The best order of 8 unequal inverse-square repellers in a linear harmonic trap

8 classical particles move on the x axis: 3 of kind A (charge q = 2, trap energy 0.5x²), 3 of kind B (charge q = 6, trap energy 0.5x²) and 2 of kind C (charge q = 9, trap energy 0.5x²). A pair at distance r adds qq′/r². Find the order in the ground state, and enclose its energy E₀.

Bounds, including the cost of other orders, are rounded outwards (lower ones down, upper ones up), and the closest rival's energy down and its slack up. Percentages come from the printed bounds.

Clusters first. Write each trap energy as kx²/2. The k total 8, so Lagrange's identity bounds the trap energy below by Σ_pairs kk′r²/16, and each pair can be minimized alone.
pair | number | energy | best r | minimum
AA | 3 | (1/16)r² + 4/r² | 2.828 | 1.0000
AB | 9 | (1/16)r² + 12/r² | 3.722 | 1.7321
AC | 6 | (1/16)r² + 18/r² | 4.12 | 2.1213
BB | 3 | (1/16)r² + 36/r² | 4.899 | 3.0000
BC | 6 | (1/16)r² + 54/r² | 5.422 | 3.6742
CC | 1 | (1/16)r² + 81/r² | 6 | 4.5000
So E₀ ≥ 66.86. The sum of a triple's three such pair energies has the minimum (certified as below) AAA 3.674 (×1), AAB 5.158 (×9), AAC 5.942 (×6), BAB 7.036 (×9), BAC 8.045 (×18), CAC 9.186 (×3), BBB 11.023 (×1), BBC 12.395 (×6), CBC 13.870 (×3). Each pair lies in 6 triples, and dividing the total by 6 gives E₀ ≥ 74.74. The 70 clusters of 4, divided by 15, give 83.96. The 56 clusters of 5, divided by 20, give 92.85.

In a fixed order each pair energy is convex in x′ − x, so it lies above its tangent at trial positions, a constant force 2qq′/r³. The particles then decouple. With G the net force on one from the others, minimizing kx²/2 − Gx gives E ≥ E_trial − Σ (kx − G)²/(2k) for that whole order. Take CBAAABBC at −6.23, −3.45, −1.86, −0.8, 0.25, 1.71, 3.81, 6.57. For each later particle, a row gives the distance, the pair energy and the force on that particle.
C₁ | 2.78, 6.9872, 5.027 | 4.37, 0.9426, 0.431 | 5.43, 0.6105, 0.225 | 6.48, 0.4287, 0.132 | 7.94, 0.8566, 0.216 | 10.04, 0.5357, 0.107 | 12.8, 0.4944, 0.077
B₂ | 1.59, 4.7466, 5.971 | 2.65, 1.7088, 1.29 | 3.7, 0.8766, 0.474 | 5.16, 1.3521, 0.524 | 7.26, 0.683, 0.188 | 10.02, 0.5378, 0.107
A₃ | 1.06, 3.56, 6.717 | 2.11, 0.8985, 0.852 | 3.57, 0.9416, 0.527 | 5.67, 0.3733, 0.132 | 8.43, 0.2533, 0.06
A₄ | 1.05, 3.6281, 6.911 | 2.51, 1.9047, 1.518 | 4.61, 0.5647, 0.245 | 7.37, 0.3314, 0.09
A₅ | 1.46, 5.6296, 7.712 | 3.56, 0.9469, 0.532 | 6.32, 0.4506, 0.143
B₆ | 2.1, 8.1633, 7.775 | 4.86, 2.2862, 0.941
B₇ | 2.76, 7.0888, 5.137
particle | G | kx | slack
C₁ | −6.215 | −6.23 | 0.00011
B₂ | −3.527 | −3.45 | 0.0030
A₃ | −1.886 | −1.86 | 0.00034
A₄ | −0.532 | −0.8 | 0.036
A₅ | −0.018 | 0.25 | 0.036
B₆ | 1.781 | 1.71 | 0.0025
B₇ | 3.842 | 3.81 | 0.00051
C₈ | 6.555 | 6.57 | 0.00011
The rows' pair energies sum to 10.8557 + 9.9049 + 6.0267 + 6.4289 + 7.0271 + 10.4495 + 7.0888, and the trap adds 57.7413. The minimum for CBAAABBC is therefore in [115.444, 115.523].

trial for CBAAABBC | lower | upper | gap/E₀
equal spacing 1.8 from −6.3, matched to the equilibrium | −376 | 138 | 445%
equilibrium rounded to 0.1 | 112.4 | 115.6 | 2.8%
equilibrium rounded to 0.01 | 115.444 | 115.523 | 0.068%
equilibrium rounded to 0.001 | 115.52104 | 115.52132 | 0.00024%
Measured from the final upper bound, the cluster bounds leave 42%, 35%, 27% and 20%.

The closest rival, CBAABABC, taken at −6.32, −3.55, −1.95, −0.87, 0.56, 2.04, 3.66, 6.42, has the unbalanced forces 0.005, 0.05, 0.049, −0.193, 0.177, −0.061, −0.04, 0.024, so it can't go below its energy less its slack, 116.115 − 0.040 = 116.075. Certifying all 280 orders (up to reflection) at their equilibria, in interval arithmetic, took 0.7 s. The table has the lowest 14 and the highest two.
rank | order | spacings | E, at least
1 | CBAAABBC | 2.78, 1.59, 1.06, 1.04, 1.47, 2.10, 2.76 | 115.52131
2 | CBAABABC | 2.77, 1.60, 1.08, 1.44, 1.48, 1.62, 2.76 | 116.114
3 | CABAABBC | 2.24, 1.56, 1.48, 1.05, 1.47, 2.09, 2.75 | 118.08
4 | BCAAABBC | 2.69, 1.82, 1.07, 1.04, 1.47, 2.10, 2.75 | 118.74
5 | CABABABC | 2.23, 1.55, 1.50, 1.45, 1.47, 1.62, 2.76 | 118.88
6 | BBBAAACC | 2.41, 2.09, 1.47, 1.04, 1.07, 1.81, 3.05 | 118.88
7 | BCBAAABC | 2.65, 2.36, 1.46, 1.04, 1.06, 1.59, 2.77 | 119.19
8 | CABBAABC | 2.23, 1.55, 1.96, 1.43, 1.07, 1.59, 2.76 | 119.41
9 | BCAABABC | 2.68, 1.82, 1.08, 1.44, 1.47, 1.62, 2.76 | 119.42
10 | BCABAABC | 2.67, 1.85, 1.49, 1.43, 1.07, 1.60, 2.77 | 119.55
11 | BBABAACC | 2.41, 1.61, 1.47, 1.44, 1.08, 1.82, 3.05 | 119.70
12 | CAABABBC | 2.21, 1.15, 1.44, 1.46, 1.49, 2.09, 2.74 | 119.75
13 | BBAAABCC | 2.43, 1.59, 1.06, 1.04, 1.46, 2.35, 3.02 | 119.76
14 | BBAABACC | 2.42, 1.59, 1.07, 1.43, 1.49, 1.85, 3.04 | 119.97
279 | AABBCCBA | 1.23, 1.43, 1.89, 2.11, 2.40, 2.23, 1.59 | 157.23
280 | AABCCBBA | 1.22, 1.43, 2.11, 2.36, 2.14, 2.00, 1.60 | 158.10
The first equilibrium's energy is at most 115.52132. So 115.52131 ≤ E₀ ≤ 115.52132, and the ground state is CBAAABBC. Any inequivalent order costs at least 0.59 more, about 0.51% of E₀.